Four protons and five neutrons in the 0g9/2 shell with an attraction in J = 4 pairs alone: bounds on the lowest I = 35/2, T = 1/2 level

Four protons and five neutrons occupy one j = 9/2 orbit, a finite basis of 20 states. In MeV,
H = −n₄,
where n_J counts the pairs of angular momentum J = 0, …, 9 (isospin 1 for even J, 0 for odd). The lowest level thus has as many J = 4 pairs as its quantum numbers permit. Bound E, the lowest of the 22 levels with total spin I = 35/2 and isospin T = 1/2.

Bounds are rounded outwards (lower ones down, upper ones up), and the certificate's collected terms down. Gaps and percentages come from the printed numbers.

⟨H⟩ depends only on the mean n_J ≥ 0, so minimizing it under any conditions that every state obeys bounds E from below. There are 9·8/2 = 36 pairs, so E ≥ 36·(−1) = −36. Written as a sum over pairs, T² fixes Y = n₀ + n₂ + n₄ + n₆ + n₈ at T(T + 1)/2 + 3·9·7/8 = 24. Likewise I² fixes X = 2 n₁ + 6 n₂ + 12 n₃ + 20 n₄ + 30 n₅ + 42 n₆ + 56 n₇ + 72 n₈ + 90 n₉ at I(I + 1) + 9·7·j(j + 1) = 1295/4 + 6237/4 = 1883. These sum rules give −17.7885, at n₄ = 925/52, n₈ = 323/52 and n₉ = 12.

The square of the rank-k multipole operator (k = 2, …, 9) can't be negative. Recoupled into pairs, it is G_k = 9 + 2 Σ R_k(J) n_J ≥ 0, with R_k(J) = −10(−1)^J{9/2 9/2 J; 9/2 9/2 k} (a 6j symbol). The isovector one (k ≥ 1) is G′_k = 27 + 2 (Σ_(J even) − 3 Σ_(J odd)) R_k(J) n_J ≥ 0. The SO(5) quasi-spin Casimir gives n₀ = [(9 − v)(17 − v)/4 + t(t + 1) − 3/4]/10 at seniority v and reduced isospin t. State counting allows (v, t) = (5, 1/2), (7, 3/2), (7, 1/2) and (9, 1/2), with n₀ = 6/5, 4/5, 1/2 and 0, so n₀ ≤ 6/5.

Of these 18 inequalities the minimum violates six. Each step imposes the violated one that raises the bound most. Only the closest runners-up are named, and bounds come from the unrounded minima.
1. G′₁ = 27 − (198 n₀ − 570 n₁ + 174 n₂ − 450 n₃ + 118 n₄ − 234 n₅ + 30 n₆ + 78 n₇ − 90 n₈ + 486 n₉)/99 is −47.5 there. Imposing G′₁ ≥ 0 gives E ≥ −12.1407, at n₁ ≈ 3.34, n₄ = 777/64, n₈ = 759/64 and n₉ ≈ 8.66. In its place, G₄ (which was −7.9) would give −14.9475, G₈ (which was −6.5) would give −14.9925 and G′₂ (which was −14) would give −16.2442.
2. G₄ = 9 + (2574 n₀ + 1534 n₁ + 39 n₂ − 1041 n₃ − 1051 n₄ − 51 n₅ + 984 n₆ + 664 n₇ − 1116 n₈ + 324 n₉)/1287 is −5.04 there. Imposing G₄ ≥ 0 gives E ≥ −10.3265, at n₁ ≈ 3.34, n₄ ≈ 10.33, n₆ ≈ 3.14, n₈ ≈ 10.53 and n₉ ≈ 8.66. In its place, G₈ (which was −4.6) would give no gain, G′₂ (which was −23) would give no gain and G′₄ (which was −12) would give no gain.
3. G′₄ = 27 + (2574 n₀ − 4602 n₁ + 39 n₂ + 3123 n₃ − 1051 n₄ + 153 n₅ + 984 n₆ − 1992 n₇ − 1116 n₈ − 972 n₉)/1287 is −6.6 there. Imposing G′₄ ≥ 0 gives E ≥ −9.7294, at n₁ ≈ 2.56, n₃ ≈ 0.876, n₄ ≈ 9.73, n₆ ≈ 4.18, n₈ ≈ 10.09 and n₉ ≈ 8.56. In its place, G₈ (which was −3.6) would give −10.0146.
4. G₈ = 9 + (4862 n₀ − 2210 n₁ − 884 n₂ + 2380 n₃ − 2108 n₄ + 1156 n₅ − 425 n₆ + 103 n₇ − 15 n₈ + n₉)/2431 is −1.70 there. Imposing G₈ ≥ 0 gains nothing, but moves the minimum to n₁ ≈ 0.638, n₄ ≈ 9.73, n₅ ≈ 1.28, n₆ ≈ 4.18, n₇ ≈ 4.74, n₈ ≈ 10.09 and n₉ ≈ 5.35.
Now all 18 hold. For a certificate, subtract the conditions with rounded multipliers, collect terms, and give all 36 pairs the lowest coefficient:
H ≥ H − 0.12115 G′₁ − 0.27 G₄ − 0.09 G′₄ + 0.12839 (Y − 24) − 0.014685 (X − 1883)
≥ 16.439445 − 0.349310 n₀ − 0.726901 n₁ + 0.242301 n₂ − 0.726902 n₃ − 0.726923 n₄ − 0.726905 n₅ − 0.726913 n₆ − 0.726909 n₇ − 0.726899 n₈ − 0.726914 n₉
≥ 16.439445 − 36·0.726923 ≥ −9.7298. The unrounded certificate, which isn't printed, proves the stronger −9.7294.
Leaving out one group at a time, the linear program falls to −12.6087 without the G′_k and to −12.1407 without the even-rank G_k, and can spare seniority or the odd-rank G_k.

Trial states in this sector bound E from above. One of greatest G₂, with n_J ≈ 0.60, 0.63, 2.71, 1.29, 3.66, 1.70, 5.62, 2.53, 11.40, 5.86, gives E ≤ −3.6620. The best I = 35/2, T = 1/2 vector in 95 determinants (30 ms), with n_J ≈ 0.50, 0.45, 1.10, 0.91, 5.68, 2.05, 5.58, 3.52, 11.14, 5.07, gives E ≤ −5.6813. The best vector's excess of 4.0485 MeV over −9.7298 comes from the certificate's terms (multiplier times value in the unrounded state), led by 0.12115·9.68 for G′₁ (29%), 0.969224·1.10 for n₂ (26%), 0.09·9.58 for G′₄ (21%), 0.27·2.80 for G₄ (19%) and 0.377613·0.500 for n₀ (5%).

For O of the form a†a†a† (T1) or a†a†a (T2), the three-body terms of O†O + OO† ≥ 0 cancel, which leaves 49 matrix conditions on the n_J, of size ≤ 10. Step 4 violates 22, above all T2 at rank 9/2 and isospin 1/2. That one implies 210 n₀ − 15 n₁ + 20 n₂ + 64 n₃ − 32 n₄ + 34 n₅ + 21 n₆ − n₇ − 3 n₈ − 2 n₉ ≥ 0, where step 4 has −235, and this cut alone gives −9.2026. With all 49, a minimum (uncertified) has n_J ≈ 0.70, 0.32, 0.74, 0.68, 7.21, 1.83, 4.63, 3.56, 10.72, 5.61.
conditions | E ≥ | gap | time
sum rules | −17.7885 | 1374% | <1 ms
linear program | −9.7294 | 459% | 3 ms
+ T1 | −8.6878 | 341% | 30 ms
+ T2 | −7.2141 | 174% | 90 ms
Gaps to the upper bound are shares of the 0.8813 MeV of binding below −4.8000, the mean energy of all T = 1/2 states. So −7.2141 ≤ E ≤ −5.6813 MeV, with the lower bound from the T2 row, whose own certificate isn't printed.

Nearby spins have these numbers of levels, two lower bounds and upper bound.
I | levels | linear program | + T1, T2 | E ≤
27/2 | 65 | −11.4756 | −8.8297 | −7.7332
29/2 | 53 | −11.0918 | −8.4650 | −6.7997
31/2 | 41 | −10.6816 | −8.0739 | −6.8546
33/2 | 31 | −10.2434 | −7.6569 | −6.1985
35/2 | 22 | −9.7294 | −7.2141 | −5.6813
37/2 | 16 | −9.1860 | −6.7448 | −5.5728
39/2 | 10 | −8.6133 | −6.2341 | −5.2345
41/2 | 7 | −8.0112 | −5.6798 | −4.4047
A further trial vector, of unrestricted spin, puts the lowest T = 1/2 level at or below −9.7308. Run on all 25 possible spins, listed or not, the linear program leaves I ≤ 33/2 for it, the least bound among the rest being −9.7294 at I = 35/2. Adding T1 and T2 leaves I ≤ 21/2, the least bound among the rest being −9.4719 at I = 23/2.